The transverse-field Ising model on a 2×8 grid, at Γ = 0.5

With Pauli matrices on 16 sites, H = C − Γ Σ Xᵢ and C = Σ J ZᵢZⱼ over 22 bonds:
J = 1 on 1–9, 3–4, 3–11, 5–6, 6–14, 8–16, 11–12, 13–14
J = −1 on 1–2, 2–3, 2–10, 4–5, 4–12, 5–13, 6–7, 7–8, 7–15, 9–10, 10–11, 12–13, 14–15, 15–16
Bound the lowest energy E₀.

Bounds are rounded outwards (lower ones down, upper ones up), and the values g(b) are rounded down before they are summed. Errors come from the printed bounds.

C is least, −14, in 52 configurations, such as {4,5,12,13} down, which frustrates 1–9, 3–11, 6–14, 8–16. So −14 − 16×0.5 = −22 ≤ E₀ ≤ −14. Give each site half of its bonds' energy, of size at most ½Σ|J|. Xᵢ anticommutes with that, so E₀ ≥ −4×√(0.5² + 1²) − 12×√(0.5² + 1.5²) ≥ −23.446. That ignores frustration. Sharing out only 0.3C, and bounding the rest by C's minimum, E₀ ≥ −0.7×14 − 4×√(0.5² + 0.3²) − 12×√(0.5² + 0.45²) ≥ −20.205.

No off-diagonal element is positive, so E₀ ≥ min Hψ/ψ over configurations, for any ψ > 0 (Barta). Take ψ = r^(C/2) with r = 0.54. If flipping site i raises C by 2bᵢ, then Hψ/ψ = Σ g(bᵢ) with g(b) = −b/2 − 0.5×0.54ᵇ, which is at least −1.579 at b = 3, −1.146 at 2, −0.77 at 1, −0.5 at 0, −0.426 at −1, −0.715 at −2, −1.676 at −3. The worst configuration at each value of C:
C | configurations | down spins of the worst | Hψ/ψ
−14 | 52 | {4,5,12,13} | 8g(3) + 4g(1) + 4g(0) ≥ −17.712
−12 | 344 | {1,3,4,5,12,13} | 7g(3) + g(2) + 3g(1) + 3g(0) + 2g(−1) ≥ −16.861
−10 | 1212 | {1,4,5,9,12,13} | 6g(3) + 6g(1) + 2g(0) + 2g(−2) ≥ −16.524
−8 | 2928 | {2,4,5,12,13} | 6g(3) + 4g(1) + 3g(0) + g(−1) + g(−2) + g(−3) ≥ −16.871
−6 | 5268 | {1,3,4,5,10,12,13} | 5g(3) + 4g(1) + 4g(0) + g(−1) + 2g(−3) ≥ −16.753
−4 | 7720 | {1,2,3,7,9,10,11} | 4g(3) + 5g(1) + 3g(0) + g(−1) + g(−2) + 2g(−3) ≥ −16.159
−2 | 9852 | {5…12} | 4g(2) + 8g(1) + 4g(−3) ≥ −17.448
0 | 10,784 | {5…9,11,12} | g(3) + 3g(2) + 5g(1) + g(0) + 2g(−1) + 4g(−3) ≥ −16.923
2 | 9852 | {5,6,8,9,11,12} | 2g(3) + 2g(2) + 2g(1) + 2g(0) + 4g(−1) + 4g(−3) ≥ −16.398
4 | 7720 | {2,5,6,7,8,12} | 2g(2) + 6g(1) + g(0) + g(−1) + g(−2) + 5g(−3) ≥ −16.933
6 | 5268 | {2,5…9,11,12} | 2g(2) + 4g(1) + 2g(0) + 2g(−1) + 6g(−3) ≥ −17.28
8 | 2928 | {2,5,6,8,9,11,12} | g(3) + g(2) + g(1) + 3g(0) + 4g(−1) + 6g(−3) ≥ −16.755
10 | 1212 | {4,7,10,13} | 4g(1) + 2g(0) + 2g(−1) + 2g(−2) + 6g(−3) ≥ −16.418
12 | 344 | {1,3,4,7,10,13} | 2g(1) + 3g(0) + 3g(−1) + g(−2) + 7g(−3) ≥ −16.765
14 | 52 | {2,5,6,8,9,11,12,15} | 4g(0) + 4g(−1) + 8g(−3) ≥ −17.112
So Barta's bound is E₀ ≥ −17.712.

The eigenvector certifies −16.49437 ≤ E₀ ≤ −16.49436. It has mean X ≈ 0.45, and weight ≈ 0.66 on the 52 minima of C. Optimized Barta and Rayleigh bounds, with sizes counted after symmetry, and errors from that upper end relative to the 2.49436 that it gains below −14:
  log ψ ∝ C (1 parameter): −17.690 (48%) and −15.871 (25%)
  a weight per bond (8 parameters): −17.223 (29%) and −16.156 (14%)
  + ZᵢZⱼ at distance 2 (15 parameters, 0.3 s): −16.724 (9.2%) and −16.400 (3.8%)
  + all ZᵢZⱼ (36 parameters, 0.6 s): −16.666 (6.9%) and −16.453 (1.7%)
  + any function of each bᵢ (39 parameters, 2 s): −16.574 (3.2%) and −16.474 (0.82%)
Minimizing ⟨H⟩ subject only to ⟨O†O⟩ ≥ 0 needs no enumeration. It gives −18.094 (64%; 112 moments) with O spanned by 1 and single Paulis, −17.292 (32%; 247 moments) with bond ZZ too and −16.541 (1.9%; 1655 moments, 2 s) with all bond strings.

The two simple lower bounds at other fields, each retuned, with wC shared out among the sites and the rest bounded by C's minimum:
Γ | w | anticommutation ≥ | r | Barta ≥ | E₀ ≤
0.25 | 0.15 | −17.11 | 0.431 | −15.60 | −14.97
1 | 0.6 | −26.41 | 0.667 | −23.05 | −21.14
3 | 1 | −52.90 | 0.8512 | −51.02 | −49.81
10 | 1 | −161.55 | 0.9514 | −160.95 | −160.54